Local energies of the spin-½ XYZ bond-alternating chain

Each cell n ∈ ℤ has spins aₙ and bₙ of length ½ (ħ = 1), and

H = Σₙ [−aˣₙbˣₙ − 0.75 aʸₙbʸₙ − 2 aᶻₙbᶻₙ + bˣₙaˣₙ₊₁ + 0.75 bʸₙaʸₙ₊₁ + 2 bᶻₙaᶻₙ₊₁].

Bound the ground-state energy per cell, e, by Barta's inequality with Jastrow functions.

Bounds are rounded outwards (lower ones down, upper ones and ⟨H⟩ up), but a fraction's decimal after ≈ is rounded to the nearest. Gaps come from the printed bounds.

Turning a₁, b₁, a₃, b₃, … by π about z leaves no positive off-diagonal element. The ground state is then nonnegative, so for any ψ > 0, e is an average of the local energy Hψ/ψ per cell over configurations, and at least its minimum. A pattern lists the sites in the order a₁, b₁, a₂, … and repeats.

For ψ = 1 the local energy is −0.125 on ↑↑, −0.875 on ↑↓, −0.5 on ↑↑↑↓, −1.5 on ↑↑↓↓, −25/24 on ↑↑↑↑↓↓ and −31/24 on ↑↑↓↑↓↓, and a search of all patterns finds nothing lower than −1.5.

For ψ = Πₙ u^(2 aᶻₙbᶻₙ) v^(2 bᶻₙaᶻₙ₊₁), lowering aᶻₙ and lowering bᶻₙ multiplies ψ by v^(−2bᶻₙ₋₁ − 2aᶻₙ₊₁); lowering aᶻₙ and raising bᶻₙ, by v^(−2bᶻₙ₋₁ + 2aᶻₙ₊₁); lowering bᶻₙ and lowering aᶻₙ₊₁, by u^(−2aᶻₙ − 2bᶻₙ₊₁); lowering bᶻₙ and raising aᶻₙ₊₁, by u^(−2aᶻₙ + 2bᶻₙ₊₁) (with the values before the move).

pattern | local energy | at u = 3/2, v = 1/2
↑↑ | −0.0625(u⁻² + v⁻²) | −0.2778
↑↓ | −0.4375(v² + u²) | −1.0938
↑↑↑↓ | −0.5 | −0.5000
↑↑↓↓ | −1 − 0.4375u⁻² − 0.0625v² | −1.2101
↑↓↓↑ | 1 − 0.4375v⁻² − 0.0625u² | −0.8906
↑↑↓↑↓↓ | −23/24 − (7/48)u⁻² − 0.1875v² | −1.0700

Each piece of the local energy depends on at most four consecutive spins, so a configuration is a path through overlapping words, and the lowest is a cycle. The table shows a few, including the lowest from a search of them all, the pattern ↑↑↓↓, so e ≥ −697/576 ≈ −1.2101.

For ψ = Πₙ u^(2 aᶻₙbᶻₙ) v^(2 (aᶻₙaᶻₙ₊₁ + bᶻₙbᶻₙ₊₁)) w^(2 aᶻₙbᶻₙ₊₁) t^(2 bᶻₙaᶻₙ₊₁), lowering aᶻₙ and lowering bᶻₙ multiplies ψ by v^(−2aᶻₙ₋₁ − 2bᶻₙ₋₁ − 2aᶻₙ₊₁ − 2bᶻₙ₊₁) w^(−2aᶻₙ₋₁ − 2bᶻₙ₊₁) t^(−2bᶻₙ₋₁ − 2aᶻₙ₊₁); lowering aᶻₙ and raising bᶻₙ, by v^(−2aᶻₙ₋₁ + 2bᶻₙ₋₁ − 2aᶻₙ₊₁ + 2bᶻₙ₊₁) w^(2aᶻₙ₋₁ − 2bᶻₙ₊₁) t^(−2bᶻₙ₋₁ + 2aᶻₙ₊₁); lowering bᶻₙ and lowering aᶻₙ₊₁, by u^(−2aᶻₙ − 2bᶻₙ₊₁) v^(−2bᶻₙ₋₁ − 2aᶻₙ − 2bᶻₙ₊₁ − 2aᶻₙ₊₂) w^(−2aᶻₙ₋₁ − 2bᶻₙ₊₂); lowering bᶻₙ and raising aᶻₙ₊₁, by u^(−2aᶻₙ + 2bᶻₙ₊₁) v^(−2bᶻₙ₋₁ + 2aᶻₙ − 2bᶻₙ₊₁ + 2aᶻₙ₊₂) w^(−2aᶻₙ₋₁ + 2bᶻₙ₊₂).

pattern | local energy | at u = 7/6, v = 6/7, w = 9/10, t = 3/8
↑↑ | −0.0625(u⁻²v⁻⁴w⁻² + v⁻⁴w⁻²t⁻²) | −1.1216
↑↓ | −0.4375(v⁻⁴w²t² + u²v⁻⁴w²) | −0.9859
↑↑↑↓ | −0.25 − 0.03125w⁻² − 0.21875w² | −0.4658
↑↑↓↓ | −1 − 0.4375u⁻²v⁴w² − 0.0625v⁴w²t² | −1.1444
↑↓↓↑ | 1 − 0.4375v⁴w⁻²t⁻² − 0.0625u²v⁴w⁻² | −1.1299
↑↑↑↓↓↓↓↑ | 0.5 − 0.25w²t⁻² − 0.0625w² | −0.9906

With words of eight spins, the search finds no cycle below the pattern ↑↑↓↓, so e ≥ −1.1444.

A matrix-product state of bond dimension 32 gives e ≤ −1.109. Each row below optimizes one factor for every product of z components of its type and of even degree. Distances count places in the order above. The factors printed above were simplified, so a row of the same type can do better. A gap is the distance to −1.109 as a fraction of |e| ≈ 1.109.

products | factors | e ≥ | gap | some lowest patterns | ⟨H⟩ in ψ | time
pairs, distance ≤ 1 | 2 | −1.189 | 7.2% | ↓↑, ↑↑↓↓, ↑↓↓↑ | −0.938 | 0.02 s
pairs, distance ≤ 2 | 4 | −1.183 | 6.7% | ↑↓, ↓↑, ↑↑↓↓ | −0.983 | 0.01 s
pairs, distance ≤ 3 | 6 | −1.143 | 3.1% | ↓↓, ↑↑↓↓, ↑↓↓↑ | −1.010 | 0.03 s
pairs, distance ≤ 4 | 8 | −1.143 | 3.1% | ↑↑, ↓↓, ↑↑↓↓ | −1.010 | 0.03 s
pairs, distance ≤ 5 | 10 | −1.133 | 2.2% | ↑↑, ↓↓, ↑↑↓↓ | −1.009 | 0.1 s
pairs, distance ≤ 6 | 12 | −1.133 | 2.2% | ↑↑, ↓↓, ↑↑↓↓ | not computed | 0.4 s
degree ≤ 4, distance ≤ 3 | 8 | −1.138 | 2.6% | ↑↑, ↓↓, ↑↑↓↓ | −1.066 | 0.04 s
degree ≤ 4, distance ≤ 4 | 16 | −1.137 | 2.5% | ↑↑↓↓, ↑↑↓↓↓↑, ↑↓↓↑↓↑ | −1.070 | 0.09 s

So local energies and that state give −1.133 ≤ e ≤ −1.109. The lower bound comes from the optimized factors of the row “pairs, distance ≤ 5”, by a separate certificate that is not printed. For comparison, locally translation-invariant density matrices on eight spins give e ≥ −1.124 (0.8 s), a gap of 0.015, which is 1.6 times narrower than the 0.024 of local energies. Altogether, with those density matrices, −1.124 ≤ e ≤ −1.109.